Sums of squares for the gap of a 5-state chain with a matrix-product ground state

On an infinite chain with the states |0⟩, |1⟩, |2⟩, |3⟩, |4⟩, Ω has amplitudes ⋯A(s₁)A(s₂)⋯, where
A(0) = [[0,2,0], [0,0,1], [1,0,0]]
A(1) = [[0,0,2], [2,0,0], [0,1,0]]
A(2) = [[1,0,0], [0,−2,0], [0,0,0]]
A(3) = [[0,0,0], [3,0,0], [0,1,0]]
A(4) = [[0,1,0], [0,0,−1], [−3,0,0]]
In H = Σhᵢ, each h projects 2 adjacent sites on the kernel of their density matrix in Ω. Bound the bulk gap Δ.

All bounds are rounded outwards (lower ones down, upper ones up). The percentage width comes from the printed bounds, as does the percentage after “at least”, which is rounded down.

The entries of A(s₁)A(s₂) give the 2-site states that occur in Ω:
(1,1): 4|01⟩ + 6|03⟩ + 2|10⟩ − 6|14⟩ + |22⟩ + 2|41⟩ + 3|43⟩
(1,2): −4|02⟩ + 2|11⟩ + 2|13⟩ + 2|20⟩ + |24⟩ − 2|42⟩
(1,3): 2|00⟩ − 2|04⟩ + 2|21⟩ + |40⟩ − |44⟩
(2,1): |00⟩ − 3|04⟩ + 2|12⟩ − 4|21⟩ − 6|23⟩ + 3|32⟩ − |40⟩ + 3|44⟩
(2,2): |01⟩ + |03⟩ + 4|10⟩ + 2|14⟩ + 4|22⟩ + 6|30⟩ + 3|34⟩ − |41⟩ − |43⟩
(2,3): 4|11⟩ − 2|20⟩ + 2|24⟩ + 6|31⟩
(3,1): |02⟩ + 2|11⟩ + 3|13⟩ + 2|31⟩ + 3|33⟩ − 3|42⟩
(3,2): 2|00⟩ + |04⟩ − 2|12⟩ − 2|32⟩ − 6|40⟩ − 3|44⟩
(3,3): 2|01⟩ + |10⟩ − |14⟩ + |30⟩ − |34⟩ − 6|41⟩
They span 9 of 25 dimensions. Products of length 2 span all 3×3 matrices and 3 sites have exactly 9 zero-energy states. So on any longer stretch those differ only by their end indices, and Ω is the infinite chain's only one. The range of h, split into the parts P that it does not mix, is the orthogonal complement, spanned by these vectors:
P₁: |00⟩ + 2|12⟩ − |21⟩ + |23⟩ − |32⟩; 2|00⟩ + |04⟩ − |12⟩ − |21⟩ − |32⟩ + |40⟩ + |44⟩; |00⟩ + |04⟩ + |12⟩ + |21⟩ + |23⟩ + 2|32⟩ − |40⟩ + |44⟩; |12⟩ − |21⟩ + |23⟩ + 2|32⟩ − 2|44⟩; 2|04⟩ + |12⟩ + 2|21⟩ − 2|23⟩
P₂: |03⟩ + |14⟩ − |34⟩; |03⟩ − |10⟩ − |22⟩ + |30⟩ − |43⟩; 2|01⟩ − |03⟩ − |22⟩ + |30⟩ − |34⟩ + |41⟩ − |43⟩; 2|01⟩ + |14⟩ + |22⟩ − 2|30⟩ + |34⟩ − |43⟩; |01⟩ + |10⟩ + |14⟩ − 3|22⟩ + 2|34⟩ + |43⟩; |01⟩ − |03⟩ − 3|10⟩ + 2|22⟩ + |30⟩ + 2|43⟩
P₃: |13⟩ + |42⟩; |11⟩ − |20⟩ − |31⟩; |02⟩ + |11⟩ − |13⟩ + 2|20⟩; |02⟩ + |11⟩ + |13⟩ − 2|24⟩ − 3|33⟩ − |42⟩; |02⟩ − |11⟩ + |13⟩ − |20⟩ + 4|24⟩ − |31⟩ − |33⟩ − |42⟩

The transfer map E(X) = ΣA(s)XA(s)ᵀ is [[1,5,4], [13,4,2], [10,2,0]] on X₁₁,X₂₂,X₃₃ and [[−2,1,4], [5,0,4], [−1,2,0]] on X₁₂,X₂₃,X₃₁ (likewise transposed). From (x³ + 2x² − 9x − 52)²(x³ − 5x² − 105x − 40) = 0 its top eigenvalue is λ = 13.19, with left eigenvector L = diag(1, 0.6309, 0.3989) and right R = diag(1, 1.633, 1.006). The next in modulus is −7.80, so the correlation length is 1.90.

One site has density matrix [[0.236,0,0,0,0.0448], [0,0.224,0,0.138,0], [0,0,0.160,0,0], [0,0.138,0,0.197,0], [0.0448,0,0,0,0.183]]. A single mode Σₓe^(ikx)(Oₓ − ⟨O⟩)Ω is orthogonal to Ω, so Δ is at most its energy f/S, where f and S are the Fourier sums over all x of ⟨O₀†HOₓ⟩ and of the connected Cₓ = ⟨O₀†Oₓ⟩. Cₓ and S come from unrounded values. The 9 best distinct bounds from the |s⟩⟨t|, with k the best multiple of π/2 or π/3 for each O:
O | ⟨O⟩ | C₀, C₁, C₂ | f | k | S | Δ ≤
|0⟩⟨0| | 0.236 | 0.180, −0.0385, 0.0183 | 0.196 − 0.0333 cos k | π | 0.346 | 0.663
|0⟩⟨1| | 0 | 0.224, 0.0305, 0.0178 | 0.229 − 0.0395 cos k | 0 | 0.332 | 0.571
|0⟩⟨2| | 0 | 0.160, −0.0309, 0.0126 | 0.172 − 0.0171 cos k | π | 0.253 | 0.748
|0⟩⟨4| | 0.0448 | 0.181, −0.0115, 0.00911 | 0.2219 + 0.01102 cos k | π | 0.2486 | 0.849
|1⟩⟨0| | 0 | 0.236, 0.0305, 0.0178 | 0.2058 + 0.003924 cos k | 0 | 0.3440 | 0.610
|3⟩⟨2| | 0 | 0.160, −0.0268, 0.00629 | 0.1908 − 0.008691 cos k | π | 0.2243 | 0.890
|3⟩⟨3| | 0.197 | 0.158, −0.0305, 0.0163 | 0.2087 − 0.008511 cos k | π | 0.2988 | 0.727
|4⟩⟨3| | 0 | 0.197, −0.00731, 0.00663 | 0.181 + 0.00281 cos k | π | 0.224 | 0.796
|4⟩⟨4| | 0.183 | 0.149, −0.00370, 0.00391 | 0.1835 + 0.01452 cos k | π | 0.1761 | 0.960
Optimizing a plane wave of one tensor B that replaces the A's on 1, 2, 3 sites (36, 180, 900 parameters, 8 s) gives Δ ≤ 0.0976, 0.0862, 0.0846 at k = π.

Lower bounds. Let εₘ be the least nonzero level of m consecutive terms with open ends. Terms more than 1 apart commute, so their products are ≥ 0, and ‖h‖ ≤ 1. Squaring the block and adding its translates, as Knabe did, then gives Δ ≥ (mεₘ − 1)/(m − 1), which no length below makes positive. More flexibly, a semidefinite program makes Σᵢⱼhᵢhⱼ/(m − |i − j|) − γΣhᵢ/m + Y⊗1 − 1⊗Y ≥ 0 on the block, where Y acts on the excited states of m − 1 terms, within each class of strings that they connect. Over all translates Y cancels and only distant products are missing, so H² ≥ γH and Δ ≥ γ.
m | largest matrix | εₘ ≥ | unknowns in Y | γ | seconds
2 | 42 | 0.1188 | 51 | fails (≈ −0.49) | 0.05
3 | 209 | 0.1291 | 2301 | 0.0401 | 6

What mattered at m = 3. Each version of that inequality is limited by a worst block state (uncertified), whose products at distance 0, 1, … add up to about the best γ, in units of its energy. With Y = 0 it has 27, 53, 20% of its energy on successive terms, whereas Y forces equal shares.
version | % of its energy in the leading parts of h | products by distance | γ
Y = 0 | P₁: 42, P₃: 30, P₂: 28 | 1.000, −1.323, 0.070 | none
no products beyond distance 1 | P₂: 36, P₁: 33, P₃: 31 | 1.000, −1.162 | none
full | P₂: 38, P₁: 31, P₃: 31 | 1.0000, −1.0279, 0.0680 | 0.0401
The best trial state puts 30, 41, 29% of its energy in P₁, P₂, P₃.

So 0.0401 ≤ Δ ≤ 0.0846, a width of 53% of the upper bound. The level ε₃ exceeds Δ by at least 52%. A ring of 6 sites has gap 0.0849 (uncertified), but these bounds are for the infinite chain.